Free energy of a mixed-spin Heisenberg cluster on a wheel of 4 spokes

Quantum spins a of size 1/2 and b, c, d, e of size 3/2 have H = ΣJ S·S′ = a·b + a·c + a·d + a·e − (b·c + b·e + c·d + d·e). With ħ and Boltzmann's constant 1, bound F = −T ln Z at T = 3.

Bounds are rounded outwards (lower ones down, upper ones up), and the gaps between them come from the printed numbers.

There are 2 × 4⁴ = 512 states. With X = S(S + 1) = 3/4 and 15/4, the means mₙ of Hⁿ over them are m₁ = 0, m₂ = ΣJ²XX′/3 = (4×(3/4)×(15/4) + 4×(15/4)²)/3 = 45/2 and, with four triangles, abc, abe, acd and ade, m₃ = (2/3)ΣΠ(JX) − ΣJ³XX′/6 = (2/3)(−4×675/64) − (−45)/6 = −165/8. Exact integer traces give the next ones as 52245/32, −8115/2, 22416885/128, −45628695/64.

Adding angular momenta, a·(b + c + d + e) ≥ −7/2, −c·(b + d) ≥ −9/2 and −e·(b + d) ≥ −9/2, so H ≥ −25/2. Likewise a·(b + c + d + e) ≤ 3, −c·(b + d) ≤ 6 and −e·(b + d) ≤ 6, so H ≤ 15.

Z/512 is the mean over the spectrum of φ(x) = exp(−(1/3)x), whose derivatives alternate in sign. A Gauss, Radau or Lobatto rule replaces the spectrum by a few weighted nodes with the same first K moments. It fixes none, one or both of those two ends as nodes, and the others are the roots of an orthogonal polynomial. By Hermite's remainder it overestimates Z if it has a node at −25/2, and otherwise underestimates it.
K = 2: Radau gives (18/143) φ(−25/2) + (125/143) φ(9/5) ≈ 8.119 + 0.480, so F ≥ −25.170.
   Radau gives (10/11) φ(−3/2) + (1/11) φ(15) ≈ 1.4988 + 0.0006, so F ≤ −19.930.
K = 3: Lobatto gives 0.08270 φ(−25/2) + 0.8756 φ(41/88) + 0.04172 φ(15) ≈ 5.334 + 0.750 + 0.0003, so F ≥ −24.133.
   Gauss, from the roots of 12x² + 11x − 270, gives 0.451911 φ(−5.22384) + 0.5481 φ(4.307) ≈ 2.5780 + 0.1304, so F ≤ −21.704.
K = 4: Radau, from the roots of 2348x² − 9661x − 31566, gives 0.046624 φ(−25/2) + 0.6406 φ(−2.147) + 0.31274 φ(6.262) ≈ 3.007 + 1.310 + 0.039, so F ≥ −23.130.
   Radau, from the roots of 692x² + 2997x − 12026, gives 0.29445 φ(−6.8631) + 0.6868 φ(2.532) + 0.01879 φ(15) ≈ 2.9010 + 0.2953 + 0.0001, so F ≤ −22.201.
K = 5: Lobatto, from the roots of x² − 1.2371x − 14.784, gives 0.038047 φ(−25/2) + 0.50857 φ(−3.2759) + 0.4443 φ(4.513) + 0.009104 φ(15) ≈ 2.4540 + 1.5156 + 0.0987 + 0.0001, so F ≥ −22.925.
   Gauss, from the roots of x³ + 1.89331x² − 70.8270x − 21.9744, gives 0.13235 φ(−9.2745) + 0.68074 φ(−0.30813) + 0.1869 φ(7.689) ≈ 2.9130 + 0.7544 + 0.0144, so F ≤ −22.625.
K = 6: Radau, from the roots of x³ − 5.376x² − 40.92x + 75.75, gives 0.02984 φ(−25/2) + 0.2874 φ(−5.226) + 0.5778 φ(1.612) + 0.1050 φ(8.990) ≈ 1.925 + 1.641 + 0.338 + 0.005, so F ≥ −22.805.
   Radau, from the roots of x³ + 5.6500x² − 54.557x − 87.261, gives 0.0934109 φ(−10.1706) + 0.60811 φ(−1.4395) + 0.2933 φ(5.960) + 0.005143 φ(15) ≈ 2.7717 + 0.9826 + 0.0402 + 3×10⁻⁵, so F ≤ −22.715.

Twenty traces took 0.07 s. Gaps are relative to −T ln 512 − F, which is 4.06 at the last row's midpoint, and K = 11 is skipped.
K | F ≥ | F ≤ | gap
6 | −22.805 | −22.715 | 2.2%
7 | −22.788 | −22.767 | 0.52%
8 | −22.7802 | −22.7753 | 0.12%
9 | −22.77929 | −22.77851 | 0.019%
10 | −22.77899 | −22.77883 | 0.0039%
12 | −22.7789586 | −22.7789553 | 8.1×10⁻⁵%
For the lower bound at K = 6, the bond-by-bond floor −14 gives −22.843.

The susceptibility has χT = tr M²e^(−H/T)/Z, with M = ΣSᶻ. The same rules bound that trace, on the spectrum weighted by M², and it is divided by the opposite bound on Z. The mean of M² over all states is ΣX/3 = 21/4, that of M²H is (2/9)ΣJXX′ = −10, and higher powers of H give 555/4, −26405/32, 1465545/128, −1606105/16. With K = 12:
T | F ≥ | F ≤ | χT ≥ | χT ≤
12 | −75.824 | −75.823 | 6.156 | 6.157
6 | −39.412 | −39.411 | 7.194 | 7.195
3 | −22.779 | −22.778 | 9.248 | 9.249
3/2 | −16.540 | −16.538 | 11.235 | 11.245
3/4 | −14.38 | −14.36 | 11.74 | 12.09